Freezing one spin at a time: a lower bound for a 16-site piece of the square lattice in the Hubbard model

The sites, with one orbital each, lie on a square grid:

     1   2
 3   4   5   6
 7   8   9  10
        11  12  13  14
                15  16

The 21 nearest-neighbour bonds are 1–2, 3–4–5–6, 7–8–9–10, 11–12–13–14, 15–16, 1–4, 2–5, 3–7, 4–8, 5–9, 6–10, 9–11, 10–12, 13–15 and 14–16. The Hamiltonian is H = −t Σ hᵢⱼ + U Σ nᵢ↑nᵢ↓, where hᵢⱼ = Σσ (c†ᵢσ cⱼσ + h.c.) hops along a bond. Here t = 1 and U = 2, so energies are in units of t.

We bound E₀, the lowest energy of this finite lattice model with 14 electrons, from below using only 16×16 matrices.

Bounds are rounded outwards (lower ones down, upper ones up), unless marked “about”. Gaps and percentages come from the printed numbers.

The one-electron levels are ±2.970, ±2.281, ±1.871, ±1.502, ±0.878, ±0.672 and 0 (four times), so 14 free electrons leave an open shell, with two in the four orbitals at 0. Minimizing the one-body part and the interaction separately gives about −20.35. From above, the best determinant found, which breaks spin symmetry with |n↑ − n↓| up to 0.61, gives −14.692 and a matrix-product state of bond dimension 200 gives E₀ ≤ −15.482, a correlation energy of 0.790.

Every multiplet has a state with seven electrons of each spin. Write H = H↑ + H↓, where H↑ has the up spins' one-body terms and half of the interaction. The down electrons don't move in H↑ (a Falicov–Kimball model), so its minimum is found by freezing them on seven sites, raising those by 1, and filling the lowest seven levels. H↓ has the same minimum. There are 11,440 patterns, in 8,437 symmetry classes, and all were bounded in interval arithmetic in 0.6 s. These are the lowest eight and the highest two. A bond is cut if just one of its ends holds a frozen electron.

frozen on | equivalent patterns | bonds cut | moving electrons there | energy ≥
{2, 3, 4, 8, 11, 14, 15} | 1 | 13 | 1.53 | −8.2789
{2, 4, 7, 8, 11, 14, 15} | 1 | 13 | 1.56 | −8.2722
{1, 3, 8, 10, 11, 14, 15} | 1 | 16 | 1.51 | −8.2530
{2, 4, 5, 7, 10, 14, 15} | 1 | 15 | 1.60 | −8.2501
{1, 4, 5, 7, 10, 14, 15} | 1 | 15 | 1.59 | −8.2440
{1, 3, 10, 11, 13, 14, 15} | 1 | 12 | 1.53 | −8.2407
{1, 3, 5, 8, 11, 14, 15} | 1 | 17 | 1.54 | −8.2393
{1, 3, 5, 10, 11, 14, 15} | 1 | 17 | 1.53 | −8.2388
{5, 6, 8, 9, 10, 12, 13} | 1 | 8 | not unique | −7.4657
{5, 6, 8, 9, 11, 12, 13} | 1 | 9 | not unique | −7.4478

With {2, 3, 4, 8, 11, 14, 15} frozen, the filled levels are −2.689, −1.924, −1.456, −1.107, −0.697, −0.406 and 0, and the next is 0.561. Before rounding, the filled levels add up to the table's first energy, so E₀ ≥ 2×(−8.2789) = −16.5578. That closes 78% of the distance from −20.35 to the upper bound and leaves 136% of the correlation energy.

Nothing yet makes the frozen and the moving electrons share one density, as the two spins do at Sᶻ = 0 in any multiplet. Adding Σ wᵢ(nᵢ↑ − nᵢ↓) to H↑ and subtracting it from H↓ leaves H unchanged, and keeps the halves mirror images. A moving electron now pays wᵢ and a frozen one −wᵢ. The table gives mean densities per spin and site for the pattern above, each rounded on its own, and tuned values of w, with w₁ = 0.

equivalent sites | frozen | moving | trial state | w
1 | 0 | 0.69 | 0.41 | 0
2 | 1 | 0.20 | 0.48 | −0.02
3 | 1 | 0.23 | 0.42 | −0.01
4 | 1 | 0.25 | 0.48 | −0.01
5 | 0 | 0.62 | 0.39 | 0.02
6 | 0 | 0.59 | 0.45 | 0.05
7 | 0 | 0.56 | 0.48 | −0.02
8 | 1 | 0.26 | 0.40 | 0
9 | 0 | 0.62 | 0.46 | 0.08
10 | 0 | 0.58 | 0.40 | −0.01
11 | 1 | 0.22 | 0.41 | −0.01
12 | 0 | 0.51 | 0.46 | 0.07
13 | 0 | 0.61 | 0.39 | −0.01
14, 15 | 1 | 0.19 | 0.48 | −0.06
16 | 0 | 0.68 | 0.41 | −0.01

lowest patterns now | bonds cut | filled levels' sum ≥ | Σw over the pattern | energy ≥
{1, 5, 7, 9, 12, 14, 15} | 17 | −8.0749 | 0.03 | −8.1049
{1, 4, 6, 7, 9, 13, 16} | 17 | −8.0225 | 0.08 | −8.1025
{4, 7, 9, 10, 11, 13, 16} | 16 | −8.0924 | 0.01 | −8.1024
{1, 4, 5, 7, 9, 13, 16} | 15 | −8.0518 | 0.05 | −8.1018
{1, 4, 5, 7, 11, 13, 16} | 15 | −8.1402 | −0.04 | −8.1002
{1, 4, 7, 9, 11, 13, 16} | 15 | −8.0795 | 0.02 | −8.0995

So E₀ ≥ 2×(−8.1049) = −16.2098, and the gap shrinks by 32%, to 92% of the correlation energy. For other U and electron numbers N the same steps give:

U | N | a lowest pattern at w = 0 | bonds cut | E₀ ≥ | with tuned w | E₀ ≤ (determinant)
−4 | 14 | {2, 4, 6, 7, 9, 12, 16} | 19 | −39.663 | −39.455 | −36.391
0.5 | 14 | {2, 4, 7, 13, 14, 15, 16} | 9 | −19.276 | −19.124 | −18.895
4 | 14 | {2, 3, 4, 8, 11, 14, 15} | 13 | −14.063 | −13.684 | −10.641
8 | 14 | {1, 2, 3, 6, 7, 14, 15} | 10 | −11.723 | −11.042 | −7.112
16 | 14 | {1, 2, 3, 6, 7, 14, 15} | 10 | −10.123 | −9.454 | −5.610
2 | 8 | {6, 11, 14, 16} | 6 | −16.137 | −15.771 | −15.193
2 | 10 | {2, 3, 6, 11, 14} | 10 | −17.142 | −16.805 | −15.874
2 | 12 | {2, 7, 10, 11, 14, 15} | 13 | −17.311 | −16.778 | −15.711
2 | 16 | {2, 4, 6, 7, 9, 12, 14, 15} | 21 | −15.428 | −15.428 | −13.482
2 | 18 | {1, 5, 6, 7, 9, 10, 12, 13, 16} | 13 | −12.558 | −12.210 | −10.692
2 | 20 | {1, 3, 4, 5, 6, 8, 9, 12, 13, 16} | 13 | −9.311 | −8.778 | −7.711